Hydrogen in a spherical cavity: local-energy bounds

In atomic units, H = −½∇² − 1/r acts in the 3D continuum region r < 3, with ψ = 0 at r = 3. Bound E, the lowest level with ℓ = 0, from both sides. Levels are counted within that sector.

Bounds, including intermediate ones, are rounded outwards (lower ones down, upper ones up). Gaps and shortfalls come from the printed numbers.

Removing the wall at r = 3 lowers every level, to the Coulomb level n = 1, so E ≥ −1²/(2·1²) = −0.5000. A share 0.95 of the kinetic energy holds −1/r above its level n = 1, −0.5/0.95. The other 0.05 sees the empty cavity, whose lowest level exceeds 0.5483, so E ≥ 0.05·0.5483 − 0.5/0.95 ≥ −0.4990. The tangent 1/r ≤ (1/8)/r² + 2 turns the empty cavity's Bessel order 1/2 into 0. That function's first positive zero exceeds 2.404, so E ≥ 2.404²/18 − 2 ≥ −1.679.

Put r = 3x and write the radial function as f(x). On 0 < x < 1,
  Hf = [−x f″ − 2f′ − 6f]/(18x).
The boundary condition is f(1) = 0. If f > 0 inside, E lies between the extremes of the local energy e = Hf/f (Barta). For e to stay finite, f needs f′(0) = −3f(0) (the cusp) and f″(1) = −2f′(1).

For f = a₀ + a₁x + a₂x² + a₃x³ that means 3a₀ + a₁ = 0, a₀ + a₁ + a₂ + a₃ = 0 and a₁ + 3a₂ + 6a₃ = 0, so f = 1 − 3x + 3x² − x³ = (1 − x)(1 − 2x + x²). It has a multiple zero at an end, and gives no two-sided bound.

Degree 5 allows:
  f = (1 − x)(5 − 10x + 10x² − 5x³ + x⁴) = 5 − 15x + 20x² − 15x³ + 6x⁴ − x⁵,
  f′ = −15 + 40x − 45x² + 24x³ − 5x⁴,
  f″ = 40 − 90x + 72x² − 20x³,
  18x·Hf = −30x + 60x² − 30x³ − 6x⁴ + 6x⁵,
  e = (−5 + 5x − x³)/(15 − 30x + 30x² − 15x³ + 3x⁴).
Expand both polynomials in x^j(1 − x)^(4 − j):
j | numerator | denominator | ratio
0 | −5 | 15 | −0.333
1 | −15 | 30 | −0.500
2 | −15 | 30 | −0.500
3 | −6 | 15 | −0.400
4 | −1 | 3 | −0.333
The denominators are positive, so f has no other zero and e is a weighted mean of the ratios. Rows 1 and 0 prove −0.500 ≤ E ≤ −0.333. Subdivision sharpens that to −0.452 ≤ E ≤ −0.333, with e least near x = 0.52.

Degree 8 does better:
  f = (1 − x)(88 − 176x + 200x² − 156x³ + 93x⁴ − 42x⁵ + 13x⁶ − 2x⁷) = 88 − 264x + 376x² − 356x³ + 249x⁴ − 135x⁵ + 55x⁶ − 15x⁷ + 2x⁸,
  f′ = −264 + 752x − 1068x² + 996x³ − 675x⁴ + 330x⁵ − 105x⁶ + 16x⁷,
  f″ = 752 − 2136x + 2988x² − 2700x³ + 1650x⁴ − 630x⁵ + 112x⁶,
  18x·Hf = −672x + 2016x² − 2844x³ + 2556x⁴ − 1500x⁵ + 510x⁶ − 54x⁷ − 12x⁸,
  e = (−112 + 224x − 250x² + 176x³ − 74x⁴ + 11x⁵ + 2x⁶)/(264 − 528x + 600x² − 468x³ + 279x⁴ − 126x⁵ + 39x⁶ − 6x⁷).
Expand both polynomials in x^j(1 − x)^(7 − j):
j | numerator | denominator | ratio
0 | −112 | 264 | −0.42424
1 | −560 | 1320 | −0.42424
2 | −1258 | 2976 | −0.42272
3 | −1634 | 3852 | −0.42420
4 | −1310 | 3087 | −0.42436
5 | −647 | 1527 | −0.42371
6 | −184 | 432 | −0.42593
7 | −23 | 54 | −0.42593
Rows 6 and 2, rounded outwards, prove −0.42593 ≤ E ≤ −0.42271. Subdivision sharpens that to −0.42593 ≤ E ≤ −0.42376, with e least at x = 1.

The next level in the sector is Δ ≈ 1.54 higher. Polynomials fitted to flatten e about a numerical solution's energy, checked exactly, give:
degree | lower | upper | gap/Δ | seconds
5 | −0.451 | −0.386 | 0.042 | 0.005
7 | −0.42442 | −0.42351 | 5.9e-4 | 0.009
9 | −0.4239710 | −0.4239636 | 4.8e-6 | 0.01
11 | −0.423967307 | −0.423967268 | 2.5e-8 | 0.02

At E ≈ −0.4240 the eigenfunction's series begins 1 − 3x + 4.27x² − 4.04x³ + 2.84x⁴ − 1.60x⁵, and f/88 begins 1 − 3x + 4.27x² − 4.05x³ + 2.83x⁴ − 1.53x⁵. The printed f of degree 8 has ⟨r⟩ ≈ 1.153, against 1.153 for the eigenfunction (both uncertified). Its bounds are 0.0014 Δ apart, while its mean energy is only 2.1e-8 Δ above E (from unrounded values). The comparison bounds fall short of the best upper bound by 0.049 Δ (free atom), 0.049 Δ (shared kinetic energy) and 0.81 Δ (inverse-square tangent).

Local-energy bounds on the lowest level at four values of ℓ:
ℓ | lower | upper
0 | −0.4240 | −0.4239
1 | 0.4812 | 0.4813
2 | 1.2928 | 1.2929
3 | 2.2036 | 2.2037
So E lies below every level of ℓ = 1, 2 and 3.